Two qubits with ZZ coupling, and one mode with transverse coupling

With Pauli matrices X, Y, Z and an untruncated oscillator a, in units of a's quantum,
H = Z₁ + 2Z₂ + 0.25Z₁Z₂ + a†a + (0.4X₁ + 0.2X₂)(a + a†).
Bound the ground energy E from below, by sums of squares and by constraints on the ground state's moments.

Bounds are rounded outwards (lower ones down, upper ones up). Gaps and percentages come from the printed numbers.

H is real and commutes with Z₁Z₂(−1)^(a†a). A Ritz state with up to 6 quanta gives E ≤ −2.82762975, which is S ≈ 0.0776 below the uncoupled level at −2.750. Dropping the square A†A with A = 0.4X₁ + 0.2X₂ + a leaves −0.2 + Z₁ + 2Z₂ − 0.16X₁X₂ + 0.25Z₁Z₂, so E ≥ −2.9543, a gap of 1.6 S.

Any other squares A†A may be dropped too, if what remains acts on the qubits alone. Letting A combine a, a† and qubit operators of the same symmetry gives −2.8300, closing 98% of that gap. Further terms in A, the best pair first, with the runners-up in brackets:
Z₁a and Z₁a†: −2.827721, 99.9% closed (in their place, the pair with Z₁Z₂a would reach about −2.827729 and that with Y₁Y₂a −2.828411).

Pruned and rounded, such a certificate is H = R + Σ Qᵢⱼvᵢ†vⱼ, with Q positive semidefinite and given by its lower triangle:
v = (X₁, iY₁, X₂, iY₂, a, a†),
Q = [0.387; −0.335, 0.315; 0.147, −0.131, 0.405; −0.139, 0.131, −0.4, 0.399; 0.287, −0.114, 0.123, −0.079, 0.952; 0.113, −0.114, 0.077, −0.079, 0, 0.048].
Expanding reproduces H's terms with oscillators, here up to adjoints:
X₁a: 0.287 + 0.113 = 0.4
X₂a: 0.123 + 0.077 = 0.2
a†a: 0.952 + 0.048 = 1
iY₁a: 0.114 − 0.114 = 0
iY₂a: 0.079 − 0.079 = 0
What remains is R = −1.554 + 0.33Z₁ + 1.2Z₂ − 0.294X₁X₂ − 0.262Y₁Y₂ + 0.25Z₁Z₂, whose lowest eigenvalue gives E ≥ −2.837. This short version closes 93% of the first gap.

Allowing every A that is linear in the oscillator is the same as minimizing ⟨H⟩ over moments of degree 2 with all ⟨A†A⟩ ≥ 0, and gives −2.82762981. An eigenstate also has ⟨[H, O]⟩ = 0.
A ground state has ⟨O†[H, O]⟩ ≥ 0 as well, since O cannot lower its energy. One case limits the fourth moment:
O = a²: ⟨0.8X₁a†²a + 0.4X₂a†²a + 2a†²a²⟩ ≤ 0.

In the table O runs over the products whose commutator fits the degree, and ⟨Oᵢ†[H, Oⱼ]⟩ is a positive matrix.
constraints | moments | lower bound | gap/S | time
degree 2: squares | 27 | −2.82762981 | 7.7e-7 | 9 ms
and [H, O] | 27 | −2.82762979 | 5.2e-7 | 10 ms
and O†[H, O] | 27 | −2.82762979 | 5.2e-7 | 20 ms
degree 4: squares alone | 65 | −2.82762981 | 7.7e-7 | 10 ms
and O†[H, O] for O = a² | 65 | −2.82762981 | 7.7e-7 | 20 ms
and [H, O] | 65 | −2.82762979 | 5.2e-7 | 20 ms
and O†[H, O] | 65 | −2.82762977 | 2.6e-7 | 50 ms
Squares of degree 4 alone gain nothing, as their quartic terms cannot cancel. The solver's residuals are bounded with the ground state's ‖aᵏψ‖ ≤ 0.6ᵏ, which follows from taking those powers for O. Maximizing ⟨H⟩ under the last row's constraints gives E ≤ −2.8276297 with no trial state.

With ⟨H⟩ held below the Ritz bound, the sixth row encloses these moments of the equal mixture of ground states:
moment | first row's optimum (uncertified) | proved
⟨Z₁⟩ | −0.944 | [−0.9440, −0.9439]
⟨Z₂⟩ | −0.995 | [−0.9950, −0.9949]
⟨Z₁Z₂⟩ | 0.940 | [0.9395, 0.9396]
⟨X₁a⟩ | −0.179 | [−0.1792, −0.1791]
⟨X₂a⟩ | −0.056 | [−0.0559, −0.0558]
⟨a²⟩ | 0.083 | [0.0828, 0.0829]
⟨a†a⟩ | 0.037 | [0.0369, 0.0370]